Ground-state bootstrap of two coupled Kerr oscillators with one-photon driving

Bosonic modes a and b have, with no cut-off on the number of quanta,
  H = a†²a² − 4a†a − 0.25(a† + a) + b†²b² − 0.5(a†b† + ab).
Bound its lowest eigenvalue E₀ on both sides.

Bounds, including derived ones, are rounded outwards (lower ones down, upper ones up). Widths and growth factors come from the printed numbers.

Means are taken in a ground state, averaged over complex conjugation, so they are real. The equations of motion are
  [a, H] = 2a†a² − 4a − 0.5b† − 0.25
  [b, H] = 2b†b² − 0.5a†
Stationarity, ⟨[O, H]⟩ = 0, gives
  O = a: 2⟨a†a²⟩ − 4⟨a⟩ − 0.5⟨b⟩ − 0.25 = 0
  O = b: 2⟨b†b²⟩ − 0.5⟨a⟩ = 0
  O = a²: 4⟨a†a³⟩ − 6⟨a²⟩ − ⟨b†a⟩ − 0.5⟨a⟩ = 0
  O = a†b: −2⟨a†b†a²⟩ + 2⟨b†²ab⟩ − 0.5⟨a²⟩ + 4⟨b†a⟩ + 0.5⟨b²⟩ + 0.25⟨b⟩ = 0
  O = ab: 2⟨a†a²b⟩ + 2⟨b†ab²⟩ − 0.5⟨a†a⟩ − 4⟨ab⟩ − 0.5⟨b†b⟩ − 0.25⟨b⟩ − 0.5 = 0
No operator lowers the ground energy, so ⟨O†[H, O]⟩ ≥ 0:
  O = a: −2⟨a†²a²⟩ + 4⟨a†a⟩ + 0.5⟨ab⟩ + 0.25⟨a⟩ ≥ 0
  O = a†: 2⟨a†²a²⟩ − 0.5⟨ab⟩ − 0.25⟨a⟩ − 4 ≥ 0
  O = b: −2⟨b†²b²⟩ + 0.5⟨ab⟩ ≥ 0
  O = b†: 2⟨b†²b²⟩ − 0.5⟨ab⟩ + 4⟨b†b⟩ ≥ 0
  O = a†a: 0.5⟨ab⟩ + 0.25⟨a⟩ ≥ 0
  O = a†b: 2⟨a†²b†a²b⟩ − 2⟨a†b†²ab²⟩ + 0.5⟨a†a²b⟩ − 0.5⟨b†ab²⟩ − 2⟨b†²b²⟩ − 0.25⟨b†ab⟩ + ⟨ab⟩ − 4⟨b†b⟩ ≥ 0

For a short certificate, H equals −8.3 + v†Gv, where the positive pivots of G's Gaussian elimination show that it is a sum of squares:
  v = (b†b, a†a, b, a, b†, a†, 1), G = [1, 0, 0.109, 0.0615, −0.109, −0.0615, −0.943; 0, 1, 0.25, 0.183, −0.25, −0.183, −2.65; 0.109, 0.25, 0.7898, −0.0113, 0, −0.43, −0.67; 0.0615, 0.183, −0.0113, 0.059, −0.07, 0, −0.556; −0.109, −0.25, 0, −0.07, 0.0962, 0.0113, 0.779; −0.0615, −0.183, −0.43, 0, 0.0113, 0.241, 0.489; −0.943, −2.65, −0.67, −0.556, 0.779, 0.489, 7.9628], pivots ≈ 1.0, 1.0, 0.72, 0.016, 0.0067, 0.0036, 0.035
So E₀ ≥ −8.3.

By themselves, squares O†O with O above degree 2 add nothing, since their leading terms can't cancel. They count in the rows that impose both ⟨O†O⟩ ≥ 0 and ⟨O†[H, O]⟩ ≥ 0. The table has the least and greatest ⟨H⟩ that the constraints allow, for all O up to a degree, from exactly checked semidefinite duals. The width between them is relative to 2.02, the best upper bound's gain over the best coherent state, whose energy is about −5.501.

constraints | free moments | lower | upper | width | seconds
squares only | 37 | −7.568 | none | — | 0.05
both, degree 2 | 51 | −7.561 | −4.02 | 1.8 | 0.1
both, degree 3 | 120 | −7.5249 | −7.40 | 0.062 | 2
both, degree 4 | 228 | −7.5165825 | −7.516497 | 4.2×10⁻⁵ | 28

A trial state with 30 oscillator states a mode gives E₀ ≤ −7.5165786. With constraints left out at degree 3, each bound's distance from the opposite end of the best interval, [−7.5165825, −7.5165786], grows by the factor in brackets:

restriction | lower | upper
O above degree 2 only annihilates | −7.549 (×3.9) | −4.12 (×29)
O above degree 2 has at most one creation operator | −7.542 (×3.1) | −4.95 (×22)
no O above degree 2 mixes modes | −7.543 (×3.2) | −6.74 (×6.7)
⟨O†[H, O]⟩ ≥ 0 only to degree 2, stationarity kept | −7.533 (×2.0) | −5.11 (×21)
⟨O†O⟩ only to degree 2 | −7.549 (×3.9) | −7.32 (×1.7)

With ⟨H⟩ at most the trial state's energy, the constraints bound other means, beside uncertified values.

mean of | certified at degree 3 | an optimum with squares only
a†a | [2.621, 2.666] | 2.65
b†b | [0.757, 0.802] | 0.80
a†²a² | [4.67, 4.88] | 4.73
a† + a | [2.25, 2.39] | 2.26
a†² + a² | [1.303, 1.381] | 1.06
a†b + b†a | [0.968, 1.033] | 0.84
a†b† + ab | [2.588, 2.655] | 2.63
a†b†ab | [2.21, 2.33] | 2.30

The best coherent state, rounded to a = 1.5 and b = 0.7, gives E₀ ≤ −5.497. On the Fock states |2, 0⟩, |2, 1⟩, |3, 0⟩, |3, 1⟩, |3, 2⟩,
  H = [−6, 0, −0.25√3, −0.5√3, 0; 0, −6, 0, −0.25√3, −0.5√6; −0.25√3, 0, −6, 0, 0; −0.5√3, −0.25√3, 0, −6, 0; 0, −0.5√6, 0, 0, −4],
and the vector (0.93, 0.7, 0.36, 1, 0.28) gives E₀ ≤ −7.10. The ratio ⟨a†²a²⟩/⟨a†a⟩² is in [0.657, 0.711], so the number distribution is narrower than Poisson's. The covariance of a†a and b†b is positive, in [0.07, 0.35].